A one-dimensional cluster A₃BC with contact forces

The real line holds three bosons A of mass 1, one particle B of mass 1 and one particle C of mass 2. H = Σpᵢ²/2mᵢ + Σgᵢⱼδ(xᵢ − xⱼ) over ten pairs (ħ = 1), where g(AA) = −2, g(AB) = −4, g(AC) = −2 and g(BC) = −3. Is A₃BC stable, and where is the bottom E of its spectrum?

Decimal bounds, including those on the margin of stability, are rounded outwards (lower ones down, upper ones up). Percentages come from the printed bounds.

A pair of reduced mass μ has the cusp exp(−κ|x|), with κ = −μg: κ(AA) = 2 × 1/2 = 1, κ(AB) = 4 × 1/2 = 2, κ(AC) = 2 × 2/3 = 4/3 and κ(BC) = 3 × 2/3 = 2. So A₂ is bound at −½ × 1 × 2 = −1, AB is bound at −½ × 2 × 4 = −4, AC is bound at −½ × 4/3 × 2 = −4/3 and BC is bound at −½ × 2 × 3 = −3.

Hall–Post: the internal kinetic energy is the sum of the pairs' relative ones with weights (mᵢ + mⱼ)/6, and each weight divides that pair's energy. That gives E ≥ −3 × 1/(1/3) − 3 × 4/(1/3) − 3 × (4/3)/(1/2) − 3/(1/2) = −59.

Barta: E is at least the least Hψ/ψ of any positive ψ. The product ψ of the ten cusps cancels every δ, and decays in each gap at the rate a = Σκ of the pairs spanning it. With vᵢ = −∂ᵢ ln ψ/mᵢ, the ten orderings up to reflection have
ordering | a | v | Hψ/ψ = −Σ½mv² | probability
AAABC | 16/3, 26/3, 10, 6 | −16/3, −10/3, −4/3, 4, 3 | −113/3 | 0.0999
AAACB | 16/3, 26/3, 10, 8 | −16/3, −10/3, −4/3, 1, 8 | −161/3 | 0.0750
AABAC | 16/3, 26/3, 26/3, 6 | −16/3, −10/3, 0, 8/3, 3 | −97/3 | 0.1153
AABCA | 16/3, 26/3, 26/3, 16/3 | −16/3, −10/3, 0, 5/3, 16/3 | −331/9 | 0.1297
AACAB | 16/3, 26/3, 28/3, 8 | −16/3, −10/3, −1/3, 4/3, 8 | −475/9 | 0.0803
AACBA | 16/3, 26/3, 28/3, 16/3 | −16/3, −10/3, −1/3, 4, 16/3 | −379/9 | 0.1205
ABAAC | 16/3, 28/3, 26/3, 6 | −16/3, −4, 2/3, 8/3, 3 | −35 | 0.1071
ABACA | 16/3, 28/3, 26/3, 16/3 | −16/3, −4, 2/3, 5/3, 16/3 | −355/9 | 0.1205
ACAAB | 16/3, 26/3, 28/3, 8 | −16/3, −5/3, −2/3, 4/3, 8 | −451/9 | 0.0803
BAAAC | 8, 28/3, 26/3, 6 | −8, −4/3, 2/3, 8/3, 3 | −137/3 | 0.0714
The least value, in AAACB, proves E ≥ −161/3 ≥ −53.6667. The probabilities go as 1/Πa, and averaging with their unrounded values gives E ≤ −25120/607 ≤ −41.3838.

The v need not be a gradient. Squaring ∂ᵢ + mᵢvᵢ proves E ≥ −max Σ½mv² whenever the separation speeds of two neighbours, before and after their exchange, add up to at least −2g: 4 for AA, 8 for AB, 4 for AC and 6 for BC. The optimum rounds to this, with v reversed and negated in mirror images.
ordering | v | Σ½mv²
AAABC | −5.55, −3.55, −1.55, 3.19, 3.74 | 41.9794
AAACB | −5.06, −3.06, −1.06, 1.24, 6.69 | 41.96105
AABAC | −5.87, −3.87, −0.36, 2.9, 3.59 | 41.8748
AABCA | −5.71, −3.71, −0.12, 2.07, 5.38 | 41.9484
AACAB | −4.94, −2.94, −0.27, 1.43, 6.98 | 41.97915
AACBA | −5.22, −3.22, −0.4, 3.41, 5.86 | 41.95225
ABAAC | −6.19, −3.88, 0.61, 2.61, 3.43 | 42.04225
ABACA | −6.04, −3.66, 0.75, 1.93, 5.11 | 42.0008
ACAAB | −4.82, −1.76, −0.43, 1.57, 7.19 | 41.88675
BAAAC | −7.39, −1.7, 0.3, 2.3, 3.24 | 41.93865
In AACBA, for instance, AA has 2 × 2 = 4, AC has 2.82 + 1.18 = 4 with ACABA, CB has 3.81 + 2.19 = 6 with AABCA and BA has 2.45 + 5.55 = 8 with AACAB. Hence E ≥ −42.04225.

For an upper bound, let the rate in a gap depend freely on the two groups that it separates: a = 5.5 for A–A₂BC, 7.3 for B–A₃C, 6.7 for C–A₃B, 8.8 for A₂–ABC, 9.3 for AB–A₂C, 9 for AC–A₂B and 10 for BC–A₃.
ordering | probability, rounded to sum to 1 | v | Σ½mv² | contacts Σga
AAABC | 0.0929 | −5.5, −3.3, −1.2, 3.3, 3.35 | 37.96 | −11 − 17.6 − 40 − 20.1 = −88.7
AAACB | 0.0852 | −5.5, −3.3, −1.2, 1.35, 7.3 | 49.76 | −11 − 17.6 − 20 − 21.9 = −70.5
AABAC | 0.1032 | −5.5, −3.3, −0.2, 2.3, 3.35 | 34.46 | −11 − 35.2 − 36 − 13.4 = −95.6
AABCA | 0.1257 | −5.5, −3.3, −0.2, 1.75, 5.5 | 38.78 | −11 − 35.2 − 27 − 11 = −84.2
AACAB | 0.0917 | −5.5, −3.3, −0.25, 2, 7.3 | 49.28 | −11 − 17.6 − 18.6 − 29.2 = −76.4
AACBA | 0.1216 | −5.5, −3.3, −0.25, 3.8, 5.5 | 42.98 | −11 − 17.6 − 27.9 − 22 = −78.5
ABAAC | 0.0976 | −5.5, −3.8, 0.3, 2.3, 3.35 | 36.26 | −22 − 37.2 − 18 − 13.4 = −90.6
ABACA | 0.1189 | −5.5, −3.8, 0.3, 1.75, 5.5 | 40.58 | −22 − 37.2 − 18 − 11 = −88.2
ACAAB | 0.0896 | −5.5, −1.75, −0.3, 2, 7.3 | 46.88 | −11 − 18 − 18.6 − 29.2 = −76.8
BAAAC | 0.0736 | −7.3, −2, 0.3, 2.3, 3.35 | 42.56 | −29.2 − 18.6 − 18 − 13.4 = −79.2
The unrounded entries give E ≤ −41.6514, and sums of 3, 8 and 24 such functions, with identical particles told apart and then symmetrized, give −41.6760, −41.7422 and −41.7745 (2.8 s).

Against E ≤ −41.7745, relative gaps are 41% for Hall–Post, 28% for Barta and 0.44% for the unrounded v, whose bound is −41.9569 (20 ms). Uncertified, the optimum's multipliers (and the trial state) give probability 0.121 (0.124) to AABCA, 0.125 (0.124) to AACBA and 0.118 (0.120) to ABACA, the trial state's three likeliest orderings, while ⟨δ⟩ is 2.64 (2.66) for AA, 3.28 (3.24) for AB, 2.99 (3.03) for AC and 3.59 (3.55) for BC.

The same bound on the fragments gives thresholds of at least −23.6223 for A + A₂BC, at least −23.4400 for C + A₃B, at least −12.8246 for AC + A₂B, at least −11.9631 for A₂ + ABC, at least −11.6649 for B + A₃C, at least −8.8890 for AB + A₂C and −7 for BC + A₃. So A₃BC is stable, by at least 18.1522, or about 43% of |E|.